The equation of state of the Hubbard model on the plaquette ladder

Spin-½ electrons move on an infinite one-dimensional lattice with sites A, B, C and D in each cell. Each cell's bonds, with the far end's cell offset in brackets, are of three types:
  α (in plaquettes): A–B, C–D, with t = 1
  β (in plaquettes): A–C, B–D, with t = 1
  γ (between plaquettes): B–A(1), D–C(1), with t = 0.8
Each site has three bonds.

  H = −Σ_bonds t T_ij + Σ_sites U d_i,

with T_ij = Σ_σ (c†_iσ c_jσ + h.c.), n_i = n_i↑ + n_i↓ and d_i = n_i↑ n_i↓. Here U = 6. Let e(n) be the ground-state energy per site at n electrons per site. What do bounds on it prove about the chemical potential, the charge gap at n = 1/2 and phase separation?

Bounds are rounded outwards (lower ones down, upper ones up), the lines' intercepts down and trial values Φ up; a tiny safety margin can shift even round values. Percentages come from the printed numbers.

Lower bounds come from Anderson's argument. In a symmetry-averaged state equivalent terms have equal means, so one cell of H − μ Σ n_i has the same mean as any cluster operator h with the same total coefficient for each type of term. That mean is at least the lowest level of h over all particle numbers. All sites are equivalent. The coefficients are optimized on the sites A0 B0 D0 A1, and then on A0 B0 C0 D0 A1 B1 C1 D1, there with T_ij and S_i·S_j allowed on further pairs (S_i the spin at i), in 3 s a point. Sites are named by position, so B1 is site B of cell 1. Upper bounds are from matrix-product states of bond dimension up to 56. The gap between the two is given relative to the energy that the upper bound gains over uncorrelated sites, filled at random so as to minimize just the on-site terms.

At n = 1/2, with sites numbered from 1 as listed, the coefficients on four sites, at μ = −0.26, round to
  h = −2 T_12 − 2 T_23 − 1.6 T_24 + 3.7 d_1 + 13.78 d_2 + 3.7 d_3 + 2.82 d_4 − 0.15 n_1 + 1.72 n_2 − 0.15 n_3 − 0.38 n_4.
With 0, 1, 2, … electrons the lowest levels are about 0.00, −2.63, −4.191, −4.09, −3.08, −0.56, 2.66, 9.77, 26.08. The proved minimum gives e ≥ [−4.1906 − 0.26 × 2]/4 ≥ −1.178.

The table's other lower bounds, including all those on 8 sites, come from separate certificates that are not shown. Unless stated otherwise, what follows uses the better lower bound in each row. Each certificate holds at every density, as a line of slope μ below e(n).
n | lower bound, 4 sites | lower bound, 8 sites | upper bound | uncorrelated sites | gap | the better bound's line
1/8 | −0.351 | −0.351 | −0.335 | 0 | 4.8% | −0.001 − 2.8n
1/4 | −0.701 | −0.655 | −0.611 | 0 | 7.2% | −0.096 − 2.238n
3/8 | −0.945 | −0.836 | −0.799 | 0 | 4.6% | −0.389 − 1.194n
1/2 | −1.178 | −0.947 | −0.894 | 0 | 5.9% | −0.613 − 0.668n
5/8 | −1.166 | −0.927 | −0.865 | 0 | 7.2% | −1.057 + 0.208n
3/4 | −1.091 | −0.873 | −0.786 | 0 | 11% | −1.548 + 0.9n
7/8 | −0.939 | −0.716 | −0.646 | 0 | 11% | −1.871 + 1.32n
1 | −0.695 | −0.512 | −0.478 | 0 | 7.1% | −3.643 + 3.131n
5/4 | 0.409 | 0.627 | 0.714 | 1.500 | 11% | −6.011 + 5.31n
Exactly, e(0) = 0 and e(2) = 6.

Since e is convex, its slopes on either side of n lie between those of any chords to a lower and a higher density. The best chords give:
  n = 1/8: μ ≥ (−0.351 − 0)/0.125 ≥ −2.81 and μ ≤ (−0.611 + 0.351)/0.125 ≤ −2.08
  n = 1/4: μ ≥ (−0.655 + 0.335)/0.125 ≥ −2.56 and μ ≤ (−0.799 + 0.655)/0.125 ≤ −1.15
  n = 3/8: μ ≥ (−0.836 + 0.611)/0.125 ≥ −1.80 and μ ≤ (−0.894 + 0.836)/0.125 ≤ −0.46
  n = 1/2: μ ≥ (−0.947 + 0.799)/0.125 ≥ −1.19 and μ ≤ (−0.786 + 0.947)/0.25 ≤ 0.65
  n = 5/8: μ ≥ (−0.927 + 0.894)/0.125 ≥ −0.27 and μ ≤ (−0.646 + 0.927)/0.25 ≤ 1.13
  n = 3/4: μ ≥ (−0.873 + 0.894)/0.25 ≥ 0.08 and μ ≤ (−0.478 + 0.873)/0.25 ≤ 1.58
  n = 7/8: μ ≥ (−0.716 + 0.865)/0.25 ≥ 0.59 and μ ≤ (−0.478 + 0.716)/0.125 ≤ 1.91
  n = 1: μ ≥ (−0.512 + 0.786)/0.25 ≥ 1.09 and μ ≤ (0.714 + 0.512)/0.25 ≤ 4.91
  n = 5/4: μ ≥ (0.627 + 0.478)/0.25 ≥ 4.42 and μ ≤ (6 − 0.627)/0.75 ≤ 7.17
The charge gap at n = 1/2, the jump of the slope, is at most 0.65 + 1.19 = 1.84. Chords cannot show that it is positive.

If two densities coexist, e is linear between them. That rules out these pairs, and any that enclose them:
  0 and 1/4: mixed with weights 1/2 and 1/2, they have energy at least −0.328, but e(1/8) ≤ −0.335;
  1/8 and 3/8: mixed with weights 1/2 and 1/2, they have energy at least −0.594, but e(1/4) ≤ −0.611;
  3/8 and 5/8: mixed with weights 1/2 and 1/2, they have energy at least −0.882, but e(1/2) ≤ −0.894;
  1/2 and 1: mixed with weights 1/2 and 1/2, they have energy at least −0.730, but e(3/4) ≤ −0.786;
  7/8 and 5/4: mixed with weights 2/3 and 1/3, they have energy at least −0.269, but e(1) ≤ −0.478;
  1 and 2: mixed with weights 3/4 and 1/4, they have energy at least 1.116, but e(5/4) ≤ 0.714.

At a given μ the density minimizes e − μn. A line a + sn and a trial value Φ of e − μn then require a + (s − μ)n ≤ Φ.
  At μ = −1 the state with n = 3/8 reaches −0.424, so n ≥ (−0.424 + 0.096)/(−2.238 + 1) ≥ 0.26 and n ≤ (−0.424 + 1.057)/(0.208 + 1) ≤ 0.53.
  At μ = 0.5 the state with n = 5/8 reaches −1.177, so n ≥ (−1.177 + 0.613)/(−0.668 − 0.5) ≥ 0.48 and n ≤ (−1.177 + 1.871)/(1.32 − 0.5) ≤ 0.85.
  At μ = 2 the state with n = 1 reaches −2.478, so n ≥ (−2.478 + 1.871)/(1.32 − 2) ≥ 0.89 and n ≤ (−2.478 + 3.643)/(3.131 − 2) ≤ 1.04.
  At μ = 3.5 the state with n = 1 reaches −3.978, so n ≥ (−3.978 + 1.871)/(1.32 − 3.5) ≥ 0.96 and n ≤ (−3.978 + 6.011)/(5.31 − 3.5) ≤ 1.13.